The hyperfine ground state of a quantum dot with 40 nuclei

A spin 1/2, S₁, has H = Σ A S₁·I (model values, MHz) with 1 × ⁷¹Ga (I = 3/2, A = 40), 1 × ⁷¹Ga (I = 3/2, A = 20), 4 × ⁷⁵As (I = 3/2, A = 10), 4 × ¹¹⁵In (I = 9/2, A = 6), 6 × ⁷⁵As (I = 3/2, A = 5), 12 × ²⁷Al (I = 5/2, A = 3) and 12 × ²⁷Al (I = 5/2, A = 2). Bound the lowest energy E₀.

Bounds are rounded outwards (lower ones down, upper ones up), term by term in the sums for δ. Errors come from the printed bounds.

E₀ is at least the sum of the minima of H's parts, and for spins a ≤ b a dot product lies between −a(b+1) and ab. Nucleus by nucleus, E₀ ≥ −40×(1/2)×(3/2 + 1) − 20×(1/2)×(3/2 + 1) − 4×10×(1/2)×(3/2 + 1) − 4×6×(1/2)×(9/2 + 1) − 6×5×(1/2)×(3/2 + 1) − 12×3×(1/2)×(5/2 + 1) − 12×2×(1/2)×(5/2 + 1) = −333.5.

Call the groups' total spins S₂ to S₈. A star of bonds has no sign problem, so by Perron–Frobenius the ground state has each at its largest size, K = 3/2 for S₂, 3/2 for S₃, 4×3/2 = 6 for S₄, 4×9/2 = 18 for S₅, 6×3/2 = 9 for S₆, 12×5/2 = 30 for S₇ and 12×5/2 = 30 for S₈. Lieb–Mattis gives its total spin, S = |3/2 + 3/2 + 6 + 18 + 9 + 30 + 30 − 1/2| = 191/2. The collinear state gives E₀ ≤ −(1/2)×(40×3/2 + 20×3/2 + 10×6 + 6×18 + 5×9 + 3×30 + 2×30) = −226.5, and group by group E₀ ≥ −40×(1/2)×(3/2 + 1) − 20×(1/2)×(3/2 + 1) − 10×(1/2)×(6 + 1) − 6×(1/2)×(18 + 1) − 5×(1/2)×(9 + 1) − 3×(1/2)×(30 + 1) − 2×(1/2)×(30 + 1) = −269.5.

Slice the couplings into nested layers, each with one coupling to a sum of spins S(…):
  20 S₁·S₂ ≥ −20×(1/2)×(3/2 + 1) = −25
  10 S₁·S(2,3) ≥ −10×(1/2)×(3 + 1) = −20
  4 S₁·S(2,3,4) ≥ −4×(1/2)×(9 + 1) = −20
  S₁·S(2,3,4,5) ≥ −1×(1/2)×(27 + 1) = −14
  2 S₁·S(2…6) ≥ −2×(1/2)×(36 + 1) = −37
  S₁·S(2…7) ≥ −1×(1/2)×(66 + 1) = −33.5
  2 S₁·S(2…8) ≥ −2×(1/2)×(96 + 1) = −97
So E₀ ≥ −246.5.

For spin 1/2 and A > 0 the ground state has every group up and the central spin down, mixed with single flip-flops. Its energy is −ΣAK/2 − δ, where the secular equation reads δ = Σ A²K/(2ΣAK + 2δ − A). Here 2ΣAK = 906 and A²K = 40²×3/2 = 2400, 20²×3/2 = 600, 10²×6 = 600, 6²×18 = 648, 5²×9 = 225, 3²×30 = 270, 2²×30 = 120. The right side falls with δ, so upper and lower bounds alternate, starting from half the largest A:
  δ ≤ 20 gives δ ≥ 2400/906 + 600/926 + 600/936 + 648/940 + 225/941 + 270/943 + 120/944 ≥ 2.649 + 0.647 + 0.641 + 0.689 + 0.239 + 0.286 + 0.127 = 5.278
  δ ≥ 5.278 gives δ ≤ 2400/876.556 + 600/896.556 + 600/906.556 + 648/910.556 + 225/911.556 + 270/913.556 + 120/914.556 ≤ 2.738 + 0.67 + 0.662 + 0.712 + 0.247 + 0.296 + 0.132 = 5.457
  δ ≤ 5.457 gives δ ≥ 2400/876.914 + 600/896.914 + 600/906.914 + 648/910.914 + 225/911.914 + 270/913.914 + 120/914.914 ≥ 2.7368 + 0.6689 + 0.6615 + 0.7113 + 0.2467 + 0.2954 + 0.1311 = 5.4517
  δ ≥ 5.4517 gives δ ≤ 2400/876.9034 + 600/896.9034 + 600/906.9034 + 648/910.9034 + 225/911.9034 + 270/913.9034 + 120/914.9034 ≤ 2.737 + 0.669 + 0.6616 + 0.7114 + 0.2468 + 0.2955 + 0.1312 = 5.4525
So E₀ ≥ −(906/4 + 5.4525) = −231.9525, and E₀ ≤ −231.9517.

From above, couple spins of sizes a and b to c (a ⊗ b → c), step by step. In a coupled state Sᵢ acts as gᵢS(X) (projection theorem), with g = 1 at first. Joining X to Y adds the energy G times the product S(X)·S(Y), where G = Σ A gᵢgⱼ over the bonds between them:
  Align S(2…7) to 66: g = 1/44 for spin 3/2, 1/11 for spin 6, 3/22 for spin 9, 3/11 for spin 18 and 5/11 for spin 30.
  S₁ with S(2…7), 1/2 ⊗ 66 → 131/2: product (4355.75 − 0.75 − 4422)/2 = −33.5, G = 40×(1/44) + 20×(1/44) + 10×(1/11) + 6×(3/11) + 5×(3/22) + 3×(5/11) = 131/22, energy −8777/44; g scales by (0.75 − 33.5)/4355.75 = −1/133 and 134/133.
  S(1…7) with S₈, 131/2 ⊗ 30 → 191/2: product (9215.75 − 4355.75 − 930)/2 = 1965, G = 2×(−1/133) = −2/133, energy −3930/133.
So E₀ ≤ −8777/44 − 3930/133 < −229.02, with S = 191/2.

Diagonalizing 8 states certifies −231.9522 ≤ E₀ ≤ −231.9521 MHz. Measured from the upper end, and relative to the 5.4521 that it gains below the collinear state, the errors are 1863% for nuclei, 689% for groups, 267% for layers, <0.01% for δ's lower bound on E₀ and 54% for the coupled state. At total Sᶻ = 191/2, ⟨Sᶻ⟩ ≈ −0.488 for S₁, 1.494 for S₂, 1.499 for S₃, 5.999 for S₄, 17.998 for S₅, 8.999 for S₆, 29.999 for S₇ and 30.000 for S₈.